Two-electron density-matrix bounds for triplet m-benzyne (C₆H₄), (8e, 8o)

The model geometry, chosen for the triplet, is planar C2v, with these bond lengths in Å: C1–C2, C2–C3 1.38; C1–C6, C3–C4 1.38; C4–C5, C5–C6 1.40; C2–H1 1.09; C4–H2, C6–H4 1.09; C5–H3 1.09. Angles: C3–C4–C5 117°, C6–C5–C4 121°, H2–C4–C5 121°. H is the Coulomb Hamiltonian of 8 electrons in the 8 natural orbitals of a ³B₂ CASSCF/cc-pVDZ solution, with 16 inner orbitals (9 a₁, 1 a₂, 1 b₁, 5 b₂) kept full. This finite model is defined by its integrals in double precision, and its lower bounds say nothing about the continuum.

Orbitals (C2v labels; main atomic weights):
1 (a₁): σ(C1–C2, C2–C3); C1/C3 2p 39%, C2 2s 26%, C2 2p 20%
2 (b₂): σ(C1–C2, C2–C3); C2 2p 49%, C1/C3 2p 31%
3 (b₁): π(C1–C2, C2–C3); C2 2p 52%, C1/C3 2p 41%
4 (a₁): nonbonding; C1/C3 2p 72%, C1/C3 2s 22%
5 (b₂): nonbonding; C1/C3 2p 84%, C1/C3 2s 10%
6 (b₁): π*(C1–C2, C2–C3); C2 2p 45%, C1/C3 2p 42%
7 (b₂): σ*(C1–C2, C2–C3); C2 2p 44%, C1/C3 2p 26%
8 (a₁): σ*(C1–C2, C2–C3); C2 2s 38%, C1/C3 2p 28%, C1/C3 2s 17%

The determinant Φ with occupations |22211000⟩ and unpaired spins up lies at −229.4129 hartree. E is H's lowest triplet eigenvalue, in millihartree (mEh) from there, and −E will be called the correlation energy. How closely does each positivity condition bound E, and what does it forbid?

Energy bounds are rounded outwards (lower ones down, upper ones up). The gaps and percentages that follow come from the printed numbers, and are rounded down where marked ≥.

⟨H⟩ is linear in the one- and two-electron density matrices (the moments), so its minimum under conditions that every state obeys is a lower bound, here certified in interval arithmetic. The minimizing moments are called the optimum. With annihilators a, occupations n = a†a and their total N, ⟨B†B⟩ ≥ 0 for any linear combination B of monomials aa (D), a†a† (Q) or a†a (G). For aaa (T1) or a†aa (T2), the three-electron terms cancel in ⟨B†B + BB†⟩ ≥ 0. With S_z = S = 1, the sum rules are ⟨X(N↑ − 5)⟩ = ⟨X(N↓ − 3)⟩ = ⟨XS₊⟩ = 0 for X = 1 or a†a. They fix 10 ↑↑, 15 ↑↓ and 3 ↓↓ electron pairs, and 3, 15 and 10 hole pairs. The 840 distinct moments fill blocks of these sizes.
operators | A₁ | A₂ | B₁ | B₂
D, Q, ΔS_z = 0 | 22 | 12 | 12 | 18
D, Q, ΔS_z = ±1 | 7 | 6 | 6 | 9
G, ΔS_z = 0 | 44 | 24 | 24 | 36
G, ΔS_z = ±1 | 22 | 12 | 12 | 18
T1, ΔS_z = ±1/2 | 60 | 54 | 50 | 60
T1, ΔS_z = ±3/2 | 13 | 18 | 12 | 13
T2, ΔS_z = ±1/2 | 204 | 162 | 166 | 204
T2, ΔS_z = ±3/2 | 60 | 54 | 50 | 60

H couples Φ by V = 107 mEh to a function with occupations |22011200⟩ that lies Δ = 889 above it, so those two alone reach about Δ/2 − √(V² + Δ²/4) = −13. Full CI (604 ³B₂ functions) gives a state Ψ with the leading weights |22211000⟩ 0.966, |22011200⟩ 0.010, |21111110⟩ 0.0048, |12111101⟩ 0.0046, |11211011⟩ 0.0033, |22111100⟩ 0.0022 and occupations 1.986, 1.984, 1.966, 1.001, 1.000, 0.034, 0.015, 0.015. Ψ proves E ≤ −60.0459 and is numerically exact, so a lower bound's gap to that is its own slack. Among cheaper upper bounds, CISD (92 functions) gives −58.22, CISDT (302 functions) gives −58.62 and CISDTQ (510 functions) gives −60.024, with excitations counted by orbital occupations.

In the ladder, Pauli caps each spin orbital at one electron. An eigenvalue is the least value of a condition's mean square over B with coefficients of norm 1, and the last column has those below −10⁻⁵ of the next two conditions, at each optimum.
conditions | E ≥ | gap | gap over −E | seconds | eigenvalues
D | −4653 | 4592.9541 | 7649% | 0.3 | Q −2.9, G −12
D+Pauli | −2937 | 2876.9541 | 4791% | 0.2 | Q −1.0, G −5.2
DQ | −366 | 305.9541 | 510% | 0.3 | G −0.91, T1 −0.25
DG | −67.40 | 7.3541 | 12% | 0.5 | Q −0.015, T1 −0.015
DQG | −65.00 | 4.9541 | 8.3% | 0.5 | T1 −0.0029, T2 −0.0042
DQG+T1 | −61.800 | 1.7541 | 2.9% | 1.0 | T2 −0.0010
DQG+T2 | −60.2097 | 0.1638 | 0.27% | 6.7 | –
DQG+T1+T2 | −60.2096 | 0.1637 | 0.27% | 7.0 | –

D alone lets orbital 2 [σ(C1–C2, C2–C3)] hold 3.80 electrons, and Pauli closes 37% of the D gap.

The D+Pauli optimum violates Q, for example on orbitals 4, 5 [nonbonding]. For B = a†₄↑a†₅↑, B†B = (1−n₄↑)(1−n₅↑) = 1 − n₄↑ − n₅↑ + n₄↑n₅↑ has the rounded mean 0.000 in Ψ, but −0.869 in that optimum. In all, Q closes 89% of the D+Pauli gap. Imposing this inequality alone gives E ≥ −2925, or 0.5% of the gain from Q. All of Q on these 2 orbitals gives E ≥ −2729, or 8.1% of that gain.

The DQ optimum violates G, for example on orbitals 3 [π(C1–C2, C2–C3)] and 6 [π*(C1–C2, C2–C3)]. Take B₁ = a†₆↑a₃↓ and B₂ = a†₃↑a₆↓.
rounded mean of | Ψ | DQ
B₁†B₁ = n₃↓(1−n₆↑) = n₃↓ − n₃↓n₆↑ | 0.977 | 0.587
B₂†B₂ = (1−n₃↑)n₆↓ = n₆↓ − n₃↑n₆↓ | 0.011 | 0.031
B₁†B₂ = a†₃↓a₆↑a†₃↑a₆↓ = −a†₃↑a†₃↓a₆↓a₆↑ | 0.100 | 0.444
In the last column the cross term's size exceeds the Cauchy–Schwarz limit √(0.587×0.031) = 0.135. For B = B₁ − B₂, ⟨B†B⟩ = 0.587 + 0.031 − 2×0.444 = −0.270, against 0.788 in Ψ. In all, G closes 98% of the DQ gap. Imposing this 2×2 block alone gives E ≥ −352, or 4.7% of the gain from G. All of G on these 2 orbitals gives E ≥ −351, or 5.0% of that gain.

The DG optimum violates Q, for example on orbitals 3 [π(C1–C2, C2–C3)] and 6 [π*(C1–C2, C2–C3)]. Take B₁ = a†₆↑a†₆↓ and B₂ = a†₃↑a†₃↓.
rounded mean of | Ψ | DG
B₁†B₁ = (1−n₆↑)(1−n₆↓) = 1 − n₆↑ − n₆↓ + n₆↑n₆↓ | 0.9762 | 0.9742
B₂†B₂ = (1−n₃↑)(1−n₃↓) = 1 − n₃↑ − n₃↓ + n₃↑n₃↓ | 0.0105 | 0.0102
B₁†B₂ = a₆↓a₆↑a†₃↑a†₃↓ = a†₃↑a†₃↓a₆↓a₆↑ | −0.0998 | −0.1076
In the last column the cross term's size exceeds the Cauchy–Schwarz limit √(0.9742×0.0102) = 0.0997. For B = B₁ + 8B₂, ⟨B†B⟩ = 0.9742 + 64×0.0102 − 16×0.1076 = −0.0946, against 0.0514 in Ψ. In all, Q closes 33% of the DG gap. Imposing this 2×2 block alone gives E ≥ −67.37, or 1.3% of the gain from Q. All of Q on these 2 orbitals gives E ≥ −67.37, or 1.3% of that gain.

The DQG optimum violates T1, for example on orbitals 2 [σ(C1–C2, C2–C3)], 4 [nonbonding] and 7, 8 [σ*(C1–C2, C2–C3)]. Take B₁ = a₇↓a₄↓a₂↓ and B₂ = a₈↓a₇↓a₂↓ (braces are anticommutators).
rounded mean of | Ψ | DQG
{B₁†, B₁} = n₂↓n₄↓n₇↓ + (1−n₂↓)(1−n₄↓)(1−n₇↓) = 1 − n₂↓ − n₄↓ − n₇↓ + n₂↓n₄↓ + n₂↓n₇↓ + n₄↓n₇↓ | 0.0023 | 0.0015
{B₂†, B₂} = n₂↓n₇↓n₈↓ + (1−n₂↓)(1−n₇↓)(1−n₈↓) | 0.0018 | 0.0002
{B₁†, B₂} = −[n₂↓n₇↓ − (1−n₂↓)(1−n₇↓)]a†₄↓a₈↓ = (1 − n₂↓ − n₇↓)a†₄↓a₈↓ | 0.0008 | 0.0015
In the last column the cross term's size exceeds the Cauchy–Schwarz limit √(0.0015×0.0002) = 0.0005. For B = B₁ − B₂, ⟨B†B + BB†⟩ = 0.0015 + 0.0002 − 2×0.0015 = −0.0013, against 0.0025 in Ψ. In all, T1 closes 65% of the DQG gap. Imposing this 2×2 block alone gives E ≥ −64.98, or 0.6% of the gain from T1. All of T1 on these 4 orbitals gives E ≥ −64.95, or 1.6% of that gain.

The DQG optimum violates T2, for example on orbitals 2 [σ(C1–C2, C2–C3)], 5 [nonbonding] and 7, 8 [σ*(C1–C2, C2–C3)]. Take B₁ = a†₂↓a₈↑a₇↑, B₂ = a†₈↓a₇↑a₅↑ and B₃ = a†₈↓a₇↑a₂↑.
rounded mean of | Ψ | DQG
{B₁†, B₁} = (1−n₂↓)n₇↑n₈↑ + n₂↓(1−n₇↑)(1−n₈↑) = n₂↓ − n₂↓n₇↑ − n₂↓n₈↑ + n₇↑n₈↑ | 0.9808 | 0.9847
{B₂†, B₂} = n₅↑n₇↑(1−n₈↓) + (1−n₅↑)(1−n₇↑)n₈↓ | 0.0057 | 0.0051
{B₃†, B₃} = n₂↑n₇↑(1−n₈↓) + (1−n₂↑)(1−n₇↑)n₈↓ | 0.0024 | 0.0010
{B₁†, B₂} = −[n₇↑ + (1−n₇↑)]a†₈↑a†₈↓a₅↑a₂↓ = −a†₈↑a†₈↓a₅↑a₂↓ | −0.0102 | −0.0141
{B₁†, B₃} = [n₇↑ + (1−n₇↑)]a†₈↑a†₈↓a₂↓a₂↑ = a†₈↑a†₈↓a₂↓a₂↑ | −0.0239 | −0.0291
{B₂†, B₃} = [n₇↑(1−n₈↓) − (1−n₇↑)n₈↓]a†₅↑a₂↑ = (n₇↑ − n₈↓)a†₅↑a₂↑ | −0.0014 | −0.0020
For B = B₁ + 8B₂ + 19B₃, the last column gives ⟨B†B + BB†⟩ = 0.9847 + 64×0.0051 + 361×0.0010 − 16×0.0141 − 38×0.0291 − 304×0.0020 = −0.2673, against 0.7150 in Ψ. In all, T2 closes 97% of the DQG gap. Imposing this 3×3 block alone gives E ≥ −64.98, or 0.4% of the gain from T2. All of T2 on these 4 orbitals gives E ≥ −64.95, or 1.0% of that gain.

T2 closes 91% of the DQG+T1 gap. Its eigenvalue −0.0010 at that optimum belongs to B = 0.40 a†₆↓a₈↓a₃↓ + 0.32 a†₆↓a₄↓a₃↓ + 0.31 a†₆↑a₄↓a₃↑ + 0.27 a†₆↑a₈↓a₃↑ − 0.19 n₈↑a₁↓ + …

The optima's moments, here and above, are uncertified. In this selection, n with no arrow counts both spins, and S is an orbital's spin.
rounded mean of | Ψ | DQG+T1+T2 | DQG+T1 | DQG | DQ
n₁ | 1.986 | 1.986 | 1.985 | 1.983 | 1.783
n₂ | 1.984 | 1.983 | 1.982 | 1.982 | 1.777
n₃ | 1.966 | 1.965 | 1.963 | 1.960 | 1.590
n₄ | 1.001 | 1.001 | 1.002 | 1.001 | 1.037
n₅ | 1.000 | 1.000 | 1.000 | 1.000 | 0.970
n₆ | 0.034 | 0.035 | 0.037 | 0.040 | 0.410
n₇ | 0.015 | 0.015 | 0.016 | 0.017 | 0.216
n₈ | 0.015 | 0.015 | 0.015 | 0.016 | 0.217
a†₆↑a†₆↓a₃↓a₃↑ | −0.100 | −0.100 | −0.100 | −0.101 | −0.444
a†₇↑a†₇↓a₂↓a₂↑ | −0.043 | −0.043 | −0.044 | −0.048 | −0.156
a†₈↑a†₈↓a₁↓a₁↑ | −0.041 | −0.041 | −0.042 | −0.042 | −0.157
S₄·S₅ | 0.249 | 0.249 | 0.249 | 0.249 | 0.152
S₃·S₆ | −0.006 | −0.006 | −0.005 | −0.005 | 0.134

So −60.2096 ≤ E ≤ −60.0459. CISD provably holds at least 58.22/65.00 ≥ 89.5% of the correlation energy by DQG, and 58.22/60.2096 ≥ 96.6% by DQG+T1+T2.